A renormalized lower bound for the spin-½ Ising chain with a field along z

Each site n ∈ ℤ has a spin Sₙ of length ½ (ħ = 1), and

H = Σₙ [−SˣₙSˣₙ₊₁ − Sᶻₙ].

Bound the ground-state energy per site, e, by consistent marginals that a matrix-product tensor compresses.

Bounds are rounded outwards (lower ones down, upper ones up). Gaps come from the printed numbers.

Take the matrix-product state with A(↑) = [[3, 0], [0, 1]] and A(↓) = [[0, 1], [1, 0]]. On the entries 11, 12, 22 of a symmetric M, its transfer map M → ΣAMAᵀ is [[9, 0, 1], [0, 4, 0], [1, 0, 1]], with leading eigenvalue 5 + √17 ≈ 9.12. Contracting with the fixed point [[0.890, 0], [0, 0.110]] (shown rounded) on both sides gives ⟨SˣₙSˣₙ₊₁⟩ = 0.0577 and ⟨Sᶻₙ⟩ = 0.4734, so e ≤ −0.5311. Bond dimension χ = 8 gives e ≤ −0.531772. The best product state found has −0.500000, which puts the correlation energy at about 0.031772. Gaps to −0.531772, in brackets below, are fractions of that.

Minimizing the energy over density matrices of a window whose left and right marginals agree gives e ≥ −0.560 on 2 sites (89%), −0.5387 on 3 (22%), −0.5340 on 4 (7.0%), −0.53254 on 5 (2.4%), −0.53206 on 6 (0.91%), −0.53189 on 7 (0.37%) and −0.531818 on 8 (0.14%), the last in 13 s.

Beyond six sites, keep only ω = (1⊗W⊗1)ρ(1⊗W⊗1)ᵀ, of side 4χ², where W sends the inner spins to the product of their matrices: ↑↑ → [[9, 0], [0, 1]], ↑↓ → [[0, 3], [1, 0]], ↓↑ → [[0, 1], [3, 0]], ↓↓ → [[1, 0], [0, 1]], and so on. If R and L multiply in one more spin's matrix on the right and on the left, the next length's ω′ ⪰ 0 has tr_right ω′ = (1⊗R)ω(1⊗R)ᵀ and tr_left ω′ = (L⊗1)ω(L⊗1)ᵀ. The state is also averaged over the rotation by π about z, which the six-site ρ must respect. The true state meets all these conditions whatever the tensor, so each entry below is a lower bound on e. A column ends when it stalls, closes the gap or grows costly.

sites | side of ρ | the tensor above | a χ = 3 tensor with energy −0.531771 | a χ = 4 tensor with energy −0.531772
8 | 256 | −0.531818 (0.14%), 0.1 s | −0.531818 (0.14%), 0.4 s | −0.531818 (0.14%), 2 s
12 | 4096 | −0.531777 (0.016%), 0.3 s | −0.531774 (0.0063%), 1 s | −0.531774 (0.0063%), 15 s
16 | 65536 | −0.531776 (0.013%), 0.4 s | not run | not run
24 | 2²⁴ | −0.531776 (0.013%), 0.7 s | not run | not run

Compression leaves a gap of 0.000002 at best in this table, 23 times smaller than the 0.000046 of eight full sites. A random χ = 2 tensor gives −0.531778 (0.019%) on 12 sites. Altogether −0.531774 ≤ e ≤ −0.531772. The lower bound comes from the table's entry for 12 sites and χ = 4, and the upper from the state with χ = 8, by separate certificates that are not printed.

uncertified mean | optimum on 12 sites, χ = 4 | a trial state of large χ
SˣₙSˣₙ₊₁ | 0.0647 | 0.0647
Sᶻₙ | 0.4671 | 0.4671